Umbrella motion of 4-aminooxazole

Let x measure the pyramidal distortion at the N of NH₂ in 4-aminooxazole (SMILES Nc1cocn1), as mass-weighted distance from planarity along a relaxed path, in units of 0.62 √u Å. In cm⁻¹, on the whole line,

H = −43.9 d²/dx² + V, V = −1357x² + 673.3x⁴.

V was fitted to MP2/def2-TZVP energies for |x| ≤ 1.3 (rms error 20 cm⁻¹); the rounded numbers define H. Bound the lowest even and odd levels, E₀ and E₁, and their difference δ. All claims are about this model, not about experiment.

Bounds, including derived ones and any figure marked "at most", are rounded outwards (lower ones down, upper ones up). Widths, ratios and the percentage come from the printed numbers.

V has minima of −683.7 at x = ±1.004, with harmonic quantum 690.3. A tangent to V as a function of x² is an oscillator that lies under it:

V ≈ −695 + 11.1456x² + 673.3(x² − 1.016)².

Dropping the last term gives E₀ ≥ −673, from −695.0 + √(43.9·11.1456). That falls short of the best upper bound below by 97% of the zero-point energy, 310.1. The tangent at x² = 1.07 gives E₁ ≥ −589, from −770.9 + 3√(43.9·83.862).

Bazley and Fox keep part of what was dropped: R² ≥ RPR for any projector P. For that take

V = −6470.413 + 2817.46x² + 673.3(x² − 3.1)².

Its oscillator has states |n⟩ at −6470.413 + 351.691(2n + 1), and R = x² − 3.1 has ⟨n|R|n⟩ = 0.06241(2n + 1) − 3.1 and ⟨n + 2|R|n⟩ = 0.06241√((n + 1)(n + 2)). The rest of V is 673.3R². With P on the first N states of a given parity, only finitely many levels move. For N = 1, R|0⟩ = −3.038|0⟩ + 0.08826|2⟩, so the even block is

[93.8, −180.5; −180.5, −4706.7],

with lowest eigenvalue at least −4714; the first unmoved even level is −3305. The smaller of the two bounds E₀, and is still below the tangent bound. Upper ends in the table are Ritz values in the same N + 1 states.

N | E₀ | E₁ | δ | width/final δ | time
1 | [−4714, −86] | [−4014, −56] | [−3928, 4658] | 500 | 8 ms
2 | [−3317, −229] | [−2624, −247] | [−2395, 3070] | 320 | 7 ms
4 | [−636, −367] | [−366, −354] | [1, 282] | 16 | 7 ms
6 | [−374.22, −373.58] | [−356.63, −356.35] | [16.95, 17.87] | 0.053 | 10 ms
8 | [−373.6055, −373.6041] | [−356.3705, −356.3687] | [17.2336, 17.2368] | 0.00019 | 10 ms
10 | [−373.6042189, −373.6042124] | [−356.368878, −356.368864] | [17.235334, 17.235355] | 1.2×10⁻⁶ | 10 ms

The two brackets separate at N = 4. At N = 4 the lower bound on E₀ is off by at most 270 and the upper one by at most 6.7. The last row also gives E₂ in [68.643362, 68.643406] and E₃ in [279.81969, 279.81977]. Since E₀ < V(0) = 0, the ground state of 4-aminooxazole dips at planarity; the higher eigenvalues of the last row's matrices show that exactly 2 levels lie below the barrier. The splitting is 516.70 to 516.71 GHz. E₃ − E₂ is 12 times δ. The semiclassical estimate 690.3·exp(−2.305)/√(eπ) = 23.6, with the barrier integral at the harmonic level, is 1.37 times δ.

With the same V and other masses, and R chosen afresh for each:

change | kinetic coefficient | N | E₀ | δ | lower end/17.235334
D for H on the N of NH₂ | 25.2 | 10 | [−438.080, −438.079] | [3.0052, 3.0054] | 0.174
T for H on the N of NH₂ | 18.7 | 12 | [−469.325, −469.324] | [0.93651, 0.93652] | 0.0543

Gaps and ratios use the printed bounds unless stated. Intermediate decimals and uncertified values are each rounded from full precision. The final bounds are the row N = 10, and the worked block is the row N = 1.